Frustrating spins 1/2 on a 10-site fragment of the face-centred cubic lattice

All 10 sites have spin s = 1/2. H = Σ J Sᵢ·Sⱼ over 21 bonds:
J = 2 on 1–2, 1–3, 1–4, 1–5
J = 1 on 2–6, 2–7, 3–6, 3–8, 4–6, 4–9, 5–6, 5–10
J = x on 1–6, 2–4, 3–5, 6–7, 6–8, 6–9, 6–10, 7–9, 8–10
As x rises from 0, bound the first point x* at which the ground state's total spin changes.

Bounds are rounded outwards (lower ones down, upper ones up), and the intercepts and slopes of the states' lines are rounded up. Percentages come from the printed bounds.

Write H = A + xB. For x ≤ 0, Lieb–Mattis applies to the sublattices {1,6…10} and {2,3,4,5}, of spins 6×1/2 = 3 and 4×1/2 = 2, so S = 1. Let E be the lowest energy with S = 1, and F that of the other 5 sectors. Certified diagonalization (<0.1 s) gives, at x = 0:
S | multiplets | energy ≥ | slope ⟨B⟩ ≤
0 | 42 | −5.584 | 0.512
1 | 90 | −6.034 | 1.916
2 | 75 | −5.055 | 1.874
3 | 35 | −3.872 | 1.335
4 | 9 | −1.339 | 2.000
The one sector left out has energy ≥ 3.999.

Split B into solvable pieces, with S(…) summing spins:
  0.5 S(6,7,9)² ≥ 0.5×(1/2)×(3/2) = 0.375; likewise S(6,8,10)²
  S₁·S₆ ≥ −(1/2)×(1/2 + 1) = −0.75
  S₂·S₄ ≥ −(1/2)×(1/2 + 1) = −0.75; likewise S₃·S₅
Subtract the squares' s(s+1) terms, 3×0.75 = 2.25. So B ≥ 2×0.375 − 0.75 − 2×0.75 − 2.25 = −3.75. By Weyl, F ≥ −5.584 − 3.75x while E's state at x = 0 gives E ≤ −6.033 + 1.916x, so x* ≥ 0.449/5.666 ≥ 0.0792.

E and F are concave, so they lie above their chords and below their states' lines ⟨A⟩ + x⟨B⟩. The spin holds while one of E's lines is under F's chords, and has changed once one of F's lines is under E's chords. A coarse scan first finds the spin changed at x = 0.5, so start there.
x = 0.5: E ≥ −5.163 with line −5.906 + 1.49x, and F ≥ −5.403 (S = 0) with line −5.469 + 0.133x.
  −6.033 + 1.916x minus F's chord is −0.449 at 0 and 0.328 at 0.5, so x* ≥ 0.5×0.449/0.777 ≥ 0.288.
  −5.469 + 0.133x minus E's chord is 0.565 at 0 and −0.2395 at 0.5, so x* ≤ 0.5×0.565/0.8045 ≤ 0.352.
x = 0.32: E ≥ −5.452 with line −5.995 + 1.703x, and F ≥ −5.446 (S = 0) with line −5.549 + 0.326x.
  [0, 0.32] is safe: at worst, at 0.32, −5.450 < −5.446.
  −5.995 + 1.703x minus F's chord is −0.00404 at 0.32 and 0.2595 at 0.5, so x* ≥ 0.32 + 0.18×0.00404/0.26354 ≥ 0.3227.
  −5.549 + 0.326x minus E's chord is 0.00732 at 0.32 and −0.223 at 0.5, so x* ≤ 0.32 + 0.18×0.00732/0.23032 ≤ 0.3258.
x = 0.327: E ≥ −5.4392 with line −5.9936 + 1.6958x, and F ≥ −5.4431 (S = 0) with line −5.5474 + 0.3192x.
  −5.9936 + 1.6958x minus F's chord is −0.004944 at 0.32 and 0.0040266 at 0.327, so x* ≥ 0.32 + 0.007×0.004944/0.0089706 ≥ 0.3238.
  −5.5474 + 0.3192x minus E's chord is 0.006744 at 0.32 and −0.0038216 at 0.327, so x* ≤ 0.32 + 0.007×0.006744/0.0105656 ≤ 0.3245.

So 0.3238 ≤ x* ≤ 0.3245. The width is 0.22% of the lower end, and Weyl's bound reached 24% of that end. To first order in x, S = 0 would cross at (−5.584 + 6.034)/(1.916 − 0.512) ≈ 0.321. Classical spins start to cant near 0.239. Further diagonalization finds a ground state with S = 0 at x = 0.326 and 0.5; S = 1 at x = 1; S = 0 at x = 1.5, 2, 3, 5 and 10.